Density-matrix conditions for a C₁₂H₁₂ non-Kekulé diradical with one square in the Hubbard model

The molecule is C₁₂H₁₂, with the SMILES [CH2]C=CC=CC1=CC(C([CH2])=C)=C1. Its 12 carbons, numbered in that order, have one π orbital each, and the 12 bonds are 1–2–…–10, 6–12, 8–12 and 9–11. The Hamiltonian is H = −t Σ hᵢⱼ + U Σ nᵢ↑nᵢ↓, where hᵢⱼ = Σσ (c†ᵢσ cⱼσ + h.c.) hops along a bond. Here t = 1 and U = 4, so energies are in units of t.

We bound E₀, the lowest energy of this finite lattice model with 12 π electrons and any spin, by minimizing ⟨H⟩ under conditions that every two-electron density matrix obeys. The dual solutions are verified in interval arithmetic.

Bounds are rounded outwards (lower ones down, upper ones up, after a tiny safety margin that can shift even round values). Gaps, gains and their percentages come from the printed numbers.

The Hückel levels are ±2.335, ±1.786, ±1.502, ±1, ±0.319 and 0 (twice), so 12 free electrons leave an open shell, with two in the two orbitals at 0. The best determinant found, which breaks spin symmetry with |n↑ − n↓| up to 0.89, gives E₀ ≤ −5.450 and a Lanczos vector of spin 0 over 853,776 determinants gives E₀ ≤ −6.491, a correlation energy of 1.041.

Averaged over spin rotations and the four permutations of the atoms that preserve H, the one- and two-electron density matrices have 2967 distinct entries, which fix ⟨H⟩ and are tied by ⟨Σnᵢ⟩ = 12 and ⟨c†c(Σnᵢ − 12)⟩ = 0. Condition D asks for ⟨A†A⟩ ≥ 0 for every combination A of products cc, which gives blocks of 78 singlet and 66 triplet pairs. Alone, it lets all 66 electron pairs take the ground state of two electrons with the one-body terms divided by 11. That energy is at least −0.3796 for a singlet and −0.3747 for a triplet, so E₀ ≥ 66×(−0.3796) = −25.0536. This puts 9.93 electrons in one orbital.

Q does the same for c†c†, and G for c†c less a constant, with 144 charge and 144 spin operators. T1 and T2 ask for ⟨A†A + AA†⟩ ≥ 0 with A made of ccc or of c†cc, in which three-electron terms cancel. Here their terms lie on at most two atoms or on one of the 15 connected triples. Symmetry splits the blocks further.

conditions | largest block | seconds | E₀ ≥ | gap/correlation energy
DQ | 57 | 12 | −9.672 | 306%
DG | 102 | 25 | −7.047 | 53%
DQG | 102 | 28 | −6.972 | 46%
DQG + T1 | 111 | 37 | −6.815 | 31%
DQG + T2 terms within a bond | 102 | 32 | −6.972 | 46%
DQG + T2 terms on any two atoms | 286 | 52 | −6.770 | 27%
DQG + T1 + T2 | 343 | 73 | −6.676 | 18%

The optima found violate the missing conditions by these lowest eigenvalues, for A with a unit vector of coefficients over distinct products of spin orbitals.

optimum | Q (singlet, triplet) | G (charge, spin) | T1 (spin ½, 3/2) | T2 (spin ½, 3/2)
D | −4.6, −4.6 | −17, −50 | −3.8, −2.6 | −22, −21
DQ | imposed | −0.93, −0.80 | −0.13, −0.065 | −0.88, −0.75
DG | −0.078, −0.012 | imposed | −0.060, −0.029 | −0.079, −0.038
DQG | imposed | imposed | −0.018, −0.028 | −0.039, −0.040
DQG + T1 | imposed | imposed | imposed | −0.037, −0.037

A most violated T2 operator at the DQG optimum has 0%, 33% and 67% of its weight on one, two and three atoms. Of the 0.296 that T1 and T2 gain together, T1 alone brings 53% and T2 within bonds 0%. Taking one block out of DQG lowers its unrounded bound by 0.409 for G's spin block, 0.173 for G's charge block, 0.069 for D's singlets and 0.069 for Q's singlets, and by under 0.001 for D's triplets or Q's triplets. Some of the uncertified optimal moments compare with the symmetry-averaged trial state's as follows.

moment | DQ | DQG | all five | trial state
⟨n₁↑n₁↓⟩ | 0.044 | 0.064 | 0.070 | 0.070
⟨n₂↑n₂↓⟩ | 0.053 | 0.095 | 0.100 | 0.100
⟨n₃↑n₃↓⟩ | 0.048 | 0.087 | 0.095 | 0.096
⟨n₄↑n₄↓⟩ | 0.054 | 0.095 | 0.100 | 0.101
⟨n₅↑n₅↓⟩ | 0.052 | 0.090 | 0.097 | 0.098
⟨h₁₂⟩ | 1.511 | 1.191 | 1.222 | 1.258
⟨h₂₃⟩ | 0.804 | 0.878 | 0.829 | 0.772
⟨h₃₄⟩ | 1.293 | 1.059 | 1.077 | 1.114
⟨h₄₅⟩ | 0.934 | 0.956 | 0.936 | 0.870
⟨h₅₆⟩ | 1.204 | 0.987 | 0.994 | 1.019
⟨S₁·S₂⟩ | −1.350 | −0.500 | −0.490 | −0.516
⟨S₂·S₃⟩ | −0.465 | −0.273 | −0.242 | −0.208
⟨S₃·S₄⟩ | −1.066 | −0.388 | −0.381 | −0.405
⟨S₄·S₅⟩ | −0.567 | −0.316 | −0.295 | −0.259
natural occupation 5 | 1.725 | 1.398 | 1.393 | 1.415
natural occupation 6 | 1.000 | 1.000 | 1.000 | 1.000
natural occupation 7 | 1.000 | 1.000 | 1.000 | 1.000
natural occupation 8 | 0.275 | 0.602 | 0.605 | 0.585

As U varies, the first three rungs give these lower bounds.

U | best determinant | trial spin | E₀ ≤ | DQ | DG | DQG | last gap/correlation energy
−4 | −29.450 | 0 | −30.491 | −264.001 | −31.097 | −30.972 | 46%
1 | −11.171 | 0 | −11.373 | −12.120 | −11.458 | −11.441 | 34%
2 | −8.695 | 0 | −9.329 | −11.070 | −9.588 | −9.541 | 33%
4 | −5.450 | 0 | −6.491 | −9.672 | −7.047 | −6.972 | 46%
8 | −2.926 | 0 | −3.796 | −7.980 | −4.458 | −4.404 | 70%
16 | −1.490 | 0 | −2.004 | −6.127 | −2.512 | −2.490 | 95%